Is there a gap in a qutrit chain with the moves 02 ↔ 20, 11 ↔ 21 and 12 ↔ 22?

Each site of an infinite chain has the states |0⟩, |1⟩, |2⟩, and H = Σhᵢ, where hᵢ acts on 2 consecutive sites as P₁ + P₂ + P₃ + P₄, with orthogonal projectors on
P₁: |02⟩ − 2|20⟩
P₂: |11⟩ − 3|21⟩
P₃: 3|12⟩ − |22⟩
P₄: |10⟩
Bound Δ, the infimum of the positive spectrum over all finite defects and domain walls between zero-energy states.

All bounds are rounded outwards (lower ones down, upper ones up). The percentage width comes from the printed bounds, as does the percentage after “at least”, which is rounded down.

The moves conserve the count N(1) + N(2). Up to period 3, the repeating pattern on which no term acts is 0.

Upper bounds. H maps a finite defect in such patterns only to other shapes and positions of it, and any positive level among these is at least Δ (z is the Bloch phase per step, tried at ±1). A search of hundreds of defects for low levels gave these examples:
- …000 1 000… cannot move. On it H = 1.
- …000 2 000… only hops, in steps of 1. On it 5H = 5 − 2z − 2z⁻¹. At z = 1 this is 1/5.

On 3 sites, h₁+h₂ splits the strings on which it acts into connected classes:
002 020 200: [[1,−2,0], [−2,5,−2], [0,−2,4]]/5, eigenvalues 0, 3/5, 7/5
010 (and 2 more with this spectrum): 1
011 021 201: [[1,−3,0], [−3,11,−4], [0,−4,8]]/10, characteristic polynomial x(50x² − 100x + 41), eigenvalues 0, (10 − 3√2)/10, (10 + 3√2)/10
012 022 102 120 202 220: [[9,−3,0,0,0,0], [−3,3,0,0,−4,0], [0,0,12,−4,0,0], [0,0,−4,17,0,−3], [0,−4,0,0,10,−4], [0,0,0,−3,−4,9]]/10, characteristic polynomial 6250x⁶ − 37500x⁵ + 86375x⁴ − 95500x³ + 50645x² − 10290x + 18, eigenvalues 0.00176, 0.574, 0.958, 1.04, …
110 210: [[11,−3], [−3,19]]/10, eigenvalues 1, 2
111 121 211 221 (and 1 more with this spectrum): [[2,−3,−3,0], [−3,18,0,−3], [−3,0,10,−3], [0,−3,−3,10]]/10, characteristic polynomial 625x⁴ − 2500x³ + 3125x² − 1250x + 36, eigenvalues 0.0312, 0.752, 1.25, 1.97

Lower bounds. Let εₘ be the least nonzero level of m consecutive terms with open ends. Terms more than 1 apart commute, so their products are ≥ 0, and ‖h‖ ≤ 1. Squaring the block and adding its translates, as Knabe did, then gives Δ ≥ (mεₘ − 1)/(m − 1), which no length below makes positive. More flexibly, a semidefinite program makes Σᵢⱼhᵢhⱼ/(m − |i − j|) − γΣhᵢ/m + Y⊗1 − 1⊗Y ≥ 0 on the block, where Y acts on the excited states of m − 1 terms, within each class of strings that they connect. Over all translates Y cancels and only distant products are missing, so H² ≥ γH and Δ ≥ γ.
m | largest matrix | εₘ ≥ | in the class of | unknowns in Y | γ | seconds
2 | 6 | 0.00176 | 012 | 4 | fails (≈ −0.94) | 0.01
3 | 16 | 0.00178 | 0012 | 53 | 0.164 | 0.06
4 | 40 | 0.00176 | 00012 | 381 | 0.199999 | 0.2
5 | 120 | 0.00175 | 000012 | – | not run | 0.04
6 | 336 | 0.00175 | 0000012 | – | not run | 0.2

What mattered at m = 4. Each version of that inequality is limited by a worst block state (uncertified), whose products at distance 0, 1, … add up to about the best γ, in units of its energy. With Y = 0 it has <1, 3, 50, 47% of its energy on successive terms, whereas Y forces equal shares.
version | % of its energy in the leading parts of h | products by distance | γ
Y = 0 | P₁: 51, P₃: 40, P₄: 9 | 1.000, −1.335, 0.007, 0.0002 | none
no products beyond distance 1 | P₂: 50, P₃: 50 | 1.000, −0.882 | 0.118
full | P₁: 100 | 1.000, −0.800, ≈0, ≈0 | 0.199999

So 0.199999 ≤ Δ ≤ 1/5, a width of under 0.001% of the upper bound. The level ε₆ ≤ 0.00176, with ≈0, ≈0, <1, 3, 50, 47% of its energy on successive terms, lies at least 99% below Δ: the ends put it inside the bulk gap.